Frustrating spins 1 on an 8-site fragment of the square lattice

All 8 sites have spin s = 1. H = Σ J Sᵢ·Sⱼ over 9 bonds:
J = 2 on 1–3, 2–3, 5–7, 6–8
J = −1 on 3–5, 4–6, 5–6
J = x on 3–4, 7–8
As x rises from 0, bound the first point x* at which the ground state's total spin changes.

Bounds are rounded outwards (lower ones down, upper ones up), and the intercepts and slopes of the states' lines are rounded up. Percentages come from the printed bounds.

Write H = A + xB. For x ≤ 0, Lieb–Mattis applies to the sublattices {1,2,7,8} and {3,4,5,6}, of spins 4×1 = 4 and 4×1 = 4, so S = 0. Let E be the lowest energy with S = 0, and F that of the other 8 sectors. Certified diagonalization (<0.1 s) gives, at x = 0:
S | multiplets | energy ≥ | slope ⟨B⟩ ≤
0 | 91 | −15.215 | 1.556
1 | 232 | −15.134 | 1.112
2 | 280 | −14.949 | 0.160
3 | 238 | −13.446 | 0.523
The 5 sectors left out have energy ≥ −11.329.

Split B into solvable pieces:
  S₃·S₄ ≥ −1×(1 + 1) = −2
  S₇·S₈ ≥ −1×(1 + 1) = −2
So B ≥ −2 − 2 = −4. By Weyl, F ≥ −15.134 − 4x while E's state at x = 0 gives E ≤ −15.214 + 1.556x, so x* ≥ 0.08/5.556 ≥ 0.0143.

E and F are concave, so they lie above their chords and below their states' lines ⟨A⟩ + x⟨B⟩. The spin holds while one of E's lines is under F's chords, and has changed once one of F's lines is under E's chords. A coarse scan first finds the spin changed at x = 0.5, so start there.
x = 0.5: E ≥ −14.491 with line −15.144 + 1.309x, and F ≥ −15.077 (S = 2) with line −14.736 − 0.68x.
  −15.214 + 1.556x minus F's chord is −0.08 at 0 and 0.641 at 0.5, so x* ≥ 0.5×0.08/0.721 ≥ 0.055.
  −14.736 − 0.68x minus E's chord is 0.479 at 0 and −0.585 at 0.5, so x* ≤ 0.5×0.479/1.064 ≤ 0.23.
x = 0.1: E ≥ −15.061 with line −15.212 + 1.521x, and F ≥ −15.028 (S = 1) with line −15.129 + 1.021x.
  [0, 0.1] is safe: at worst, at 0.1, −15.059 < −15.028.
  −15.212 + 1.521x minus F's chord is −0.0319 at 0.1 and 0.6255 at 0.5, so x* ≥ 0.1 + 0.4×0.0319/0.6574 ≥ 0.119.
  −15.129 + 1.021x minus E's chord is 0.0341 at 0.1 and −0.1275 at 0.5, so x* ≤ 0.1 + 0.4×0.0341/0.1616 ≤ 0.185.
x = 0.2: E ≥ −14.911 with line −15.206 + 1.48x, and F ≥ −14.95 (S = 2) with line −14.915 − 0.168x.
  −15.212 + 1.521x minus F's chord is −0.0319 at 0.1 and 0.0422 at 0.2, so x* ≥ 0.1 + 0.1×0.0319/0.0741 ≥ 0.143.
  −15.129 + 1.021x minus E's chord is 0.0341 at 0.1 and −0.0138 at 0.2, so x* ≤ 0.1 + 0.1×0.0341/0.0479 ≤ 0.172.
x = 0.15: E ≥ −14.9855 with line −15.2104 + 1.5004x, and F ≥ −14.9774 (S = 1) with line −15.1228 + 0.9704x.
  [0.1, 0.15] is safe: at worst, at 0.15, −14.985 < −14.978.
  −15.2104 + 1.5004x minus F's chord is −0.00794 at 0.15 and 0.03968 at 0.2, so x* ≥ 0.15 + 0.05×0.00794/0.04762 ≥ 0.1583.
  −15.1228 + 0.9704x minus E's chord is 0.00826 at 0.15 and −0.01772 at 0.2, so x* ≤ 0.15 + 0.05×0.00826/0.02598 ≤ 0.1659.
x = 0.17: E ≥ −14.9556 with line −15.2091 + 1.4921x, and F ≥ −14.9582 (S = 1) with line −15.1195 + 0.9494x.
  −15.2091 + 1.4921x minus F's chord is −0.007885 at 0.15 and 0.002757 at 0.17, so x* ≥ 0.15 + 0.02×0.007885/0.010642 ≥ 0.1648.
  −15.1195 + 0.9494x minus E's chord is 0.00841 at 0.15 and −0.002502 at 0.17, so x* ≤ 0.15 + 0.02×0.00841/0.010912 ≤ 0.1655.
x = 0.165: E ≥ −14.963 with line −15.2095 + 1.4941x, and F ≥ −14.9629 (S = 1) with line −15.1204 + 0.9547x.
  [0.15, 0.165] is safe: at worst, at 0.165, −14.96297 < −14.96290.
  −15.2095 + 1.4941x minus F's chord is −0.0000735 at 0.165 and 0.002697 at 0.17, so x* ≥ 0.165 + 0.005×0.0000735/0.0027705 ≥ 0.1651.
  −15.1204 + 0.9547x minus E's chord is 0.0001255 at 0.165 and −0.002501 at 0.17, so x* ≤ 0.165 + 0.005×0.0001255/0.0026265 ≤ 0.1653.

So 0.1651 ≤ x* ≤ 0.1653. The width is 0.12% of the lower end, and Weyl's bound reached 8.7% of that end. To first order in x, S = 1 would cross at (−15.134 + 15.215)/(1.556 − 1.112) ≈ 0.182. Classical spins start to cant near 0.276. Further diagonalization finds a ground state with S = 1 at x = 0.166; S = 2 at x = 0.5, 1, 1.5, 2, 3, 5 and 10.